Completing the square for HeH₈⁹⁺ as a heptagonal bipyramid

Nuclei 1–7 (charge 1) are at height z = 0, 0.575 from the z axis, at azimuths 0°, 360/7°, …, 2160/7°; nucleus 8 (charge 2) is at (0,0,0.6); nucleus 9 (charge 1) is at (0,0,−0.6). They are held fixed. An electron in ℝ³, at distances r₁, …, r₉ from them, has H = −½Δ − 1/r₁ − … − 1/r₇ − 2/r₈ − 1/r₉ in atomic units. We bound its ground energy E from below by an inequality that holds point by point.

Bounds are rounded outwards (lower ones down, upper ones up), and the proved floor on W also leaves a small margin. Gaps, and the percentages of them closed, come from the printed numbers.

For any real vector field F, ‖∇ψ + Fψ‖² ≥ 0 shows that E is at least the infimum of W = V + ½div F − ½|F|², V being H's potential. With unit vectors uᵢ pointing away from the nuclei, div uᵢ = 2/rᵢ. So F = u₁ + u₂ + u₃ + u₄ + u₅ + u₆ + u₇ + 2u₈ + u₉ cancels V exactly, but reaches |F| = 10 far away and proves only E ≥ −50.

The point group C₇v makes the sites within {1–7} equivalent. The distances are
site | to 1–7 | to 8 | to 9
1 | 0.499 (×2), 0.899 (×2), 1.12 (×2) | 0.831 | 0.831
8 | 0.831 (×7) | – | 1.2
9 | 0.831 (×7) | 1.2 | –

Keep those cusps but let F = Σ fᵢuᵢ weaken with tᵢ = rᵢ/(rᵢ + 0.6). Then V + ½div F = Σ [(fᵢ − Zᵢ)/rᵢ + ½uᵢ·∇fᵢ], Zᵢ being the charges. Tuning the coefficients, and then searching among round ones nearby, gives
f₁ = 1 − 2.2t₁ − 3.5t₁² + 0.5t₁(t₂+t₇) + 3.4t₁(t₃+t₆) − 1.9t₁(t₄+t₅) + 0.9t₁t₈ + 0.7t₁t₉,
f₈ = 2 − 1.2t₈ − 3.6t₈² + 0.5t₈(t₁+t₂+t₃+t₄+t₅+t₆+t₇) − 1.1t₈t₉,
f₉ = 1 + 0.1t₉ − 1.9t₉² − 0.3t₉t₈,
and the others by symmetry. Far away every t is 1, so Σ fᵢ = 7×0.9 + (−0.4) + (−1.1) = 4.8 and W = −11.52. At some nearer points, in floating point, with W from the two rounded columns before it:
point | all tᵢ | all fᵢ | V + ½div F | ½F² | W
centroid | 0.49 0.49 0.49 0.49 0.49 0.49 0.49 0.50 0.50 | 0.43 0.43 0.43 0.43 0.43 0.43 0.43 1.08 0.50 | −12.742 | 0.169 | −12.911
midway 1–2 | 0.29 0.29 0.53 0.62 0.65 0.62 0.53 0.57 0.57 | 0.89 0.89 0.10 0.17 0.73 0.17 0.10 0.80 0.34 | −10.632 | 1.852 | −12.484
midway 1–8 | 0.41 0.48 0.56 0.60 0.60 0.56 0.48 0.41 0.61 | 0.66 0.46 0.24 0.35 0.35 0.24 0.46 1.38 0.28 | −11.658 | 1.149 | −12.807
midway 1–9 | 0.41 0.48 0.56 0.60 0.60 0.56 0.48 0.61 0.41 | 0.67 0.48 0.26 0.38 0.38 0.26 0.48 0.77 0.65 | −10.716 | 2.066 | −12.782
midway 1–3 | 0.43 0.27 0.43 0.55 0.60 0.60 0.55 0.54 0.54 | 0.52 0.90 0.52 0.08 0.49 0.49 0.08 0.92 0.42 | −12.127 | 0.425 | −12.552
At a nucleus W stays finite, but can depend on the direction of approach: −10.86 ± 0.95 at 1, −11.64 ± 0.05 at 8 and −11.71 ± 1.06 at 9. The lowest value that a search finds is −12.967, at the distances 1.1, 1.3, 1.3, 1.1, 0.60, 0.19, 0.60, 0.99, 0.95 from the nuclei. Points prove nothing between them, so interval arithmetic covers space, up to symmetry, with about 100000 boxes, and proves W ≥ −12.98 in all of them and beyond. Hence E ≥ −12.98.

W is concave in the coefficients, so tuning them is a convex problem. The proved floors below come from unrounded coefficients, tuned with a penalty on their size and a margin far away to spare boxes; the last column is the optimum without those, on sample points and uncertified. If ten million boxes give no proof, the penalty is raised, and the table counts only the last try. Gaps are measured from the top of −12.6699 ≤ E ≤ −12.6676, which 17 Sturmian shells give in 1.8 s.
terms in fᵢ | coefficients | E ≥ | gap/(−E) | boxes | time | optimum
tᵢ | 3 | −17.4 | 37% | 1000 | 0.3 s | −17.3
up to tᵢ² | 6 | −16.2 | 28% | 3000 | 0.3 s | −16.0
up to tᵢ⁴ | 12 | −13.9 | 9.7% | 30000 | 0.5 s | −13.8
up to tᵢ², tᵢtⱼ | 15 | −12.93 | 2.1% | 500000 | 4.8 s | −12.90
up to tᵢ³, tᵢtⱼ | 18 | −12.739 | 0.56% | 2000000 | 15 s | −12.737
up to tᵢ⁴, tᵢtⱼ, tᵢ²tⱼ, tᵢtⱼ² | 39 | −12.694 | 0.21% | 6000000 | 55 s | −12.686

From the optimum −16.0, two more powers of tᵢ close 66% of the gap, and the products tᵢtⱼ instead close 93%. Leaving out one product and its symmetric partners widens the fourth row's optimal gap by under a fifth for t₁t₂ (0.499 apart), t₁t₃ (0.899 apart), t₁t₄ (1.12 apart), t₁t₈ (0.831 apart), t₁t₉ (0.831 apart) or t₈t₉ (1.2 apart).